A sum of squares for a Heisenberg magnet on a graph of six sites and ten bonds

Site i has spin sᵢ and spin vector Sᵢ (ħ = 1). Enclose the lowest eigenvalue E₀ of
  (a) H = 2S₁·S₂ + 4S₁·S₃ + 2S₂·S₃ + 5S₂·S₄ + 5S₂·S₅ + 2S₃·S₄ + 2S₃·S₅ + 5S₃·S₆ + 2S₄·S₆ + 2S₅·S₆, with all spins 1/2
  (b) H = 2S₁·S₂ + 2S₁·S₃ + 4S₂·S₃ + 4S₂·S₄ + 4S₂·S₅ + 2S₃·S₄ + 2S₃·S₅ + 5S₃·S₆ + 4S₄·S₆ + 4S₅·S₆, with all spins 1/2

Bounds are rounded outwards (lower ones down, upper ones up). Percentages come from the rounded numbers as printed.

(a) The aim is to write the energy as a constant plus squares A†A, whose means cannot be negative. Write [i j] for 4Sᵢ·Sⱼ. For spins ½, [i j]² = 3 − 2[i j] and [i j][j k] + [j k][i j] = 2[i k]. H is unchanged by the site permutation (4 5). Average the ground state over the group that this generates, and write ≃ between operators that then have equal means. Let K = 4H ≃ 2[1 2] + 4[1 3] + 2[2 3] + 10[2 4] + 4[3 4] + 5[3 6] + 4[4 6], and take
  A₁ = 4 − [2 3] − 3[2 6] + [3 6]
    A₁² = 49 − 16[2 3] − 44[2 6] + 12[3 6]
  A₂ = 7 + 2[1 3] + [1 6] + [3 4] + 2[3 6]
    A₂² = 79 + 24[1 3] + 20[1 6] + 12[3 4] + 24[3 6] + 4[1 4] + 2[1 6][3 4] + 4[4 6]
  A₃ = 5 − 3[1 4] − 4[1 6] + [3 4] + 2[4 6]
    A₃² = 115 − 64[1 4] − 84[1 6] + 8[3 4] + 36[4 6] − 6[1 3] − 8[1 6][3 4] + 4[3 6]
  A₄ = 7 + [1 2] + [2 3] + 2[2 4] + 2[2 5] + [2 6]
    A₄² = 82 + 12[1 2] + 12[2 3] + 20[2 4] + 20[2 5] + 12[2 6] + 2[1 3] + 4[1 4] + 4[1 5] + 2[1 6] + 4[3 4] + 4[3 5] + 2[3 6] + 8[4 5] + 4[4 6] + 4[5 6] ≃ 82 + 12[1 2] + 12[2 3] + 40[2 4] + 12[2 6] + 2[1 3] + 8[1 4] + 2[1 6] + 8[3 4] + 2[3 6] + 8[4 5] + 8[4 6]
Let W = 5A₁² + 12A₂² + 3A₃² + 20A₄², and compare it with the energy term by term:
operator | coefficient in W | in 80K
[1 2] | 20·12 = 240 | 160
[1 3] | 12·24 + 3·(−6) + 20·2 = 310 | 320
[2 3] | 5·(−16) + 20·12 = 160 | 160
[2 4] | 20·40 = 800 | 800
[3 4] | 12·12 + 3·8 + 20·8 = 328 | 320
[3 6] | 5·12 + 12·24 + 3·4 + 20·2 = 400 | 400
[4 6] | 12·4 + 3·36 + 20·8 = 316 | 320
[2 6] | 5·(−44) + 20·12 = 20 | 0
[1 6] | 12·20 + 3·(−84) + 20·2 = 28 | 0
[1 4] | 12·4 + 3·(−64) + 20·8 = 16 | 0
[1 6][3 4] | 12·2 + 3·(−8) = 0 | 0
[4 5] | 20·8 = 160 | 0
1 | 5·49 + 12·79 + 3·115 + 20·82 = 3178 | 0
So 80K ≃ W − 3178 − 80[1 2] + 10[1 3] − 8[3 4] + 4[4 6] − 20[2 6] − 28[1 6] − 16[1 4] − 160[4 5]. As ⟨W⟩ ≥ 0 and each bracket is −3 or 1, 4E₀ ≥ (−3178 − 80 − 30 − 8 − 12 − 20 − 28 − 16 − 160)/80 = −44.15.

For an upper bound, take 2a + 2b + c, where a = (1,3)(2,4)(5,6), b = (1,3)(2,5)(4,6), c = (1,4)(2,5)(3,6) are products of singlets (↑↓ − ↓↑)/√2. Between two of them, Sᵢ·Sⱼ is −3/4 or 3/4 times the overlap if their bonds link i to j in an odd or even number of steps, and otherwise 0. So
  ⟨a|H|a⟩ = (3/4)(−4 − 5 − 2) = −33/4
  ⟨a|b⟩ = 1/2, ⟨a|H|b⟩ = (3/8)(−4 − 5 − 5 − 2 − 2) = −27/4
  ⟨a|c⟩ = 1/4, ⟨a|H|c⟩ = (3/16)(2 − 4 − 2 − 5 − 5 + 2 + 2 − 5 − 2 − 2) = −57/16
  ⟨b|H|b⟩ = (3/4)(−4 − 5 − 2) = −33/4
  ⟨b|c⟩ = 1/2, ⟨b|H|c⟩ = (3/8)(−4 − 5 + 2 − 5 − 2) = −21/4
  ⟨c|H|c⟩ = (3/4)(−5 − 5) = −15/2
and ⟨H⟩ = [4·(−33/4) + 8·(−27/4) + 4·(−57/16) + 4·(−33/4) + 4·(−21/4) − 15/2]/[4 + 8·(1/2) + 4·(1/4) + 4 + 4·(1/2) + 1] = −651/64 ≤ −10.1718.

Hence −11.0375 ≤ E₀ ≤ −10.1718, a gap of 8.5% of the trial energy's depth below the spectrum's mean (at 0). Numerically (uncertified) E₀ ≈ −10.2897, so the lower bound has 86% of the slack.

(b) Average as before. Let K = 4H ≃ 2[1 2] + 2[1 3] + 4[2 3] + 8[2 4] + 4[3 4] + 5[3 6] + 8[4 6], and take
  A₁ = 7 + 2[3 6] + 2[4 6] + [5 6]
    A₁² = 76 + 20[3 6] + 20[4 6] + 12[5 6] + 8[3 4] + 4[3 5] + 4[4 5] ≃ 76 + 20[3 6] + 32[4 6] + 12[3 4] + 4[4 5]
  A₂ = [1 4] + [3 4]
    A₂² = 6 − 2[1 4] + 2[1 3] − 2[3 4]
  A₃ = 10 + [1 2] + 2[2 3] + 2[2 4] + 2[2 5]
    A₃² = 139 + 18[1 2] + 32[2 3] + 32[2 4] + 32[2 5] + 4[1 3] + 4[1 4] + 4[1 5] + 8[3 4] + 8[3 5] + 8[4 5] ≃ 139 + 18[1 2] + 32[2 3] + 64[2 4] + 4[1 3] + 8[1 4] + 16[3 4] + 8[4 5]
Let W = 2A₁² + 4A₂² + A₃²:
operator | in W | in 8K
[1 2] | 18 | 16
[1 3] | 4·2 + 4 = 12 | 16
[2 3] | 32 | 32
[2 4] | 64 | 64
[3 4] | 2·12 + 4·(−2) + 16 = 32 | 32
[3 6] | 2·20 = 40 | 40
[4 6] | 2·32 = 64 | 64
[4 5] | 2·4 + 8 = 16 | 0
[1 4] | 4·(−2) + 8 = 0 | 0
1 | 2·76 + 4·6 + 139 = 315 | 0
So 8K ≃ W − 315 − 2[1 2] + 4[1 3] − 16[4 5]. Thus 4E₀ ≥ (−315 − 2 − 12 − 16)/8 = −345/8 = −43.125.

For an upper bound, take 4a + 4b + 3c − 2d, where a = (1,3)(2,4)(5,6), b = (1,3)(2,5)(4,6), c = (1,4)(2,5)(3,6), d = (1,2)(3,5)(4,6). So
  ⟨a|H|a⟩ = (3/4)(−2 − 4 − 4) = −15/2
  ⟨a|b⟩ = 1/2, ⟨a|H|b⟩ = (3/8)(−2 − 4 − 4 − 4 − 4) = −27/4
  ⟨a|c⟩ = 1/4, ⟨a|H|c⟩ = (3/16)(2 − 2 − 4 − 4 − 4 + 2 + 2 − 5 − 4 − 4) = −63/16
  ⟨a|d⟩ = 1/4, ⟨a|H|d⟩ = (3/16)(−2 − 2 + 4 − 4 − 4 − 2 − 2 + 5 − 4 − 4) = −45/16
  ⟨b|H|b⟩ = (3/4)(−2 − 4 − 4) = −15/2
  ⟨b|c⟩ = 1/2, ⟨b|H|c⟩ = (3/8)(−2 − 4 + 2 − 5 − 4) = −39/8
  ⟨b|d⟩ = 1/2, ⟨b|H|d⟩ = (3/8)(−2 − 2 + 4 − 4 − 2 − 4) = −15/4
  ⟨c|H|c⟩ = (3/4)(−4 − 5) = −27/4
  ⟨c|d⟩ = 1/4, ⟨c|H|d⟩ = (3/16)(−2 − 2 + 4 + 4 − 4 + 2 − 2 − 5 − 4 + 4) = −15/16
  ⟨d|H|d⟩ = (3/4)(−2 − 2 − 4) = −6
and ⟨H⟩ = [16·(−15/2) + 32·(−27/4) + 24·(−63/16) − 16·(−45/16) + 16·(−15/2) + 24·(−39/8) − 16·(−15/4) + 9·(−27/4) − 12·(−15/16) + 4·(−6)]/[16 + 32·(1/2) + 24·(1/4) − 16·(1/4) + 16 + 24·(1/2) − 16·(1/2) + 9 − 12·(1/4) + 4] = −159/16 = −9.9375.

Hence −10.7813 ≤ E₀ ≤ −9.9375, a gap of 8.5% of the trial energy's depth below the spectrum's mean (at 0). Numerically E₀ ≈ −9.9596, so the lower bound has 97% of the slack.